Barta bounds for the 3dσ level of NaLi¹³⁺ at R = 0.4

An electron in ℝ³ has H = −½Δ − 11/r_A − 3/r_B in atomic units, with A and B fixed 0.4 apart. With ξ = (r_A+r_B)/0.4 and η = (r_B−r_A)/0.4, 3dσ is f(ξ)g(η), where f has no node and g has 2 nodes. We enclose its energy E without any integral.

Bounds are rounded outwards (lower ones down, upper ones up). Gaps come from the printed bounds.

For E = −(25/2)p², 2r_Ar_B(H−E) acts on fg as the sum of
X = −(ξ²−1)∂² − 2ξ∂ + p²(ξ²−1) − 5.6ξ and Y = −(1−η²)∂² + 2η∂ + p²(1−η²) − 3.2η.
X's lowest eigenvalue α and Y's third β grow with p and cancel at 3dσ, so α + β ≥ 0 at some p proves E ≥ −(25/2)p². Barta's inequality, applied between the nodes, keeps them within the ranges of Xf/f and Yg/g for trial functions with the right numbers of nodes. These ratios have poles unless Xf and Yg vanish at the nodes.

From below, take p = 0.984, t = (ξ−1)/(ξ+1) in [0,1), and f = (ξ+1)^(1.846) e^(−0.984ξ)h(t). Then Xf/f has the term (1.968×2.846 − 5.6)ξ ≥ 0.000928, and the rest is −5.4789 − 3.4077t − [t(1−t)²h″ + (1 − 2.244t − 2.692t²)h′]/h. Put h = exp(∫v dt) with v = 0.785. That makes the rest
−6.2639 − 2.2624t + 3.3457t² − 0.6162t³,
whose turning and end values are −6.2639 at t = 0, −6.6744 at 0.38 and −5.7969 at 1. Adding the ξ term's 0.000928, α ≥ −6.674.
Put g = (η+0.368)(η−0.722)exp(∫v dη) with v = ℓ + (η+0.368)(η−0.722)(−0.013), where ℓ ≈ 0.5252 + 0.0908η has the least degree that makes Yg vanish at −0.368 and 0.722. Then Yg/g = 0.9683 − 3.2η − 0.9683η² − (1−η²)(0.3749 + 0.0749η − 0.0046η² − 0.0025η³ + 0.0002η⁴) + 2η(0.5287 + 0.0954η − 0.013η²) − (−6.1187 − 2.2171η − 0.3724η² + 0.052η³), the last bracket coming from differentiating the factor (η+0.368)(η−0.722). That is
6.7120 − 0.0004η − 0.0255η² − 0.0006η³ − 0.0048η⁴ − 0.0025η⁵ + 0.0002η⁶,
whose turning and end values are 6.6855 at η = −1, 6.7120 at −0.01 and 6.6784 at 1. So β ≥ 6.678, α + β ≥ 0.004, and E ≥ −(25/2)(0.984)² ≥ −12.11. Here and below, coefficients are shown rounded, but each step and value uses the exact ones.

From above, take p = 0.9, and f = (ξ+1)^(2.11) e^(−0.9ξ)h(t). Then Xf/f has the term (1.8×3.11 − 5.6)ξ ≤ −0.002, and the rest is −5.908 − 4.452t − [t(1−t)²h″ + (1 − 1.38t − 3.22t²)h′]/h. Put h = exp(∫v dt) with v = 1. That makes the rest
−6.908 − 4.072t + 5.22t² − t³,
whose turning and end values are −6.908 at t = 0, −7.775 at 0.45 and −6.760 at 1. Adding the ξ term's −0.002, α ≤ −6.76.
Put g = (η+0.36)(η−0.72)exp(∫v dη) with v ≈ 0.531 + 0.053η, which makes Yg vanish at −0.36 and 0.72. Then Yg/g = 0.81 − 3.2η − 0.81η² − (1−η²)(0.335 + 0.056η + 0.003η²) + 2η(0.531 + 0.053η) − (−6.240 − 2.163η − 0.210η²)
= 6.716 − 0.031η − 0.163η² + 0.056η³ + 0.003η⁴,
whose turning and end values are 6.530 at η = −1, 6.717 at −0.09 and 6.581 at 1. So β ≤ 6.72, α + β ≤ −0.04, and E ≤ −(25/2)(0.9)² ≤ −10.1.

At p = 0.984, α's floor −6.674 becomes −8.89 without the coefficient 0.785. At p = 0.984, β's floor 6.678 becomes 6.14 with the node −0.368 at −0.418, 6.02 with the node −0.368 at −0.318, 4.70 with the node 0.722 at 0.672, 5.22 with the node 0.722 at 0.772 and 6.657 without the coefficient −0.013. Without (ξ+1)^(1.846), Xf/f would fall like −3.632ξ and give no bound.

Tuning p, the nodes and the polynomials in the two exponents, of the listed degrees in t and η, gives these bounds on E. It starts from a fit to the finite-difference results below. The slack is how far the floors lie under α and β at the true p.
degrees | lower | upper | gap/(−E) | slack under α, β | time
0, 2 | −16.5 | −7.8 | 73% | 2, 0.02 | 0.2 s
0, 3 | −16.4 | −7.8 | 72% | 2, 0.0004 | 0.2 s
1, 4 | −12.1 | −10.7 | 12% | 0.09, 8×10⁻⁵ | 0.2 s
1, 5 | −12.1 | −10.7 | 12% | 0.09, 1×10⁻⁵ | 0.1 s
2, 6 | −11.95 | −11.82 | 1.1% | 0.03, <10⁻⁶ | 0.1 s
3, 8 | −11.889 | −11.864 | 0.21% | 0.003, <10⁻⁶ | 0.2 s
4, 10 | −11.8851 | −11.8818 | 0.028% | 0.0009, <10⁻⁶ | 0.2 s

Finite differences, uncertified, give E ≈ −11.8831 and α = −β ≈ −6.689, with g vanishing at η ≈ −0.368 and 0.722.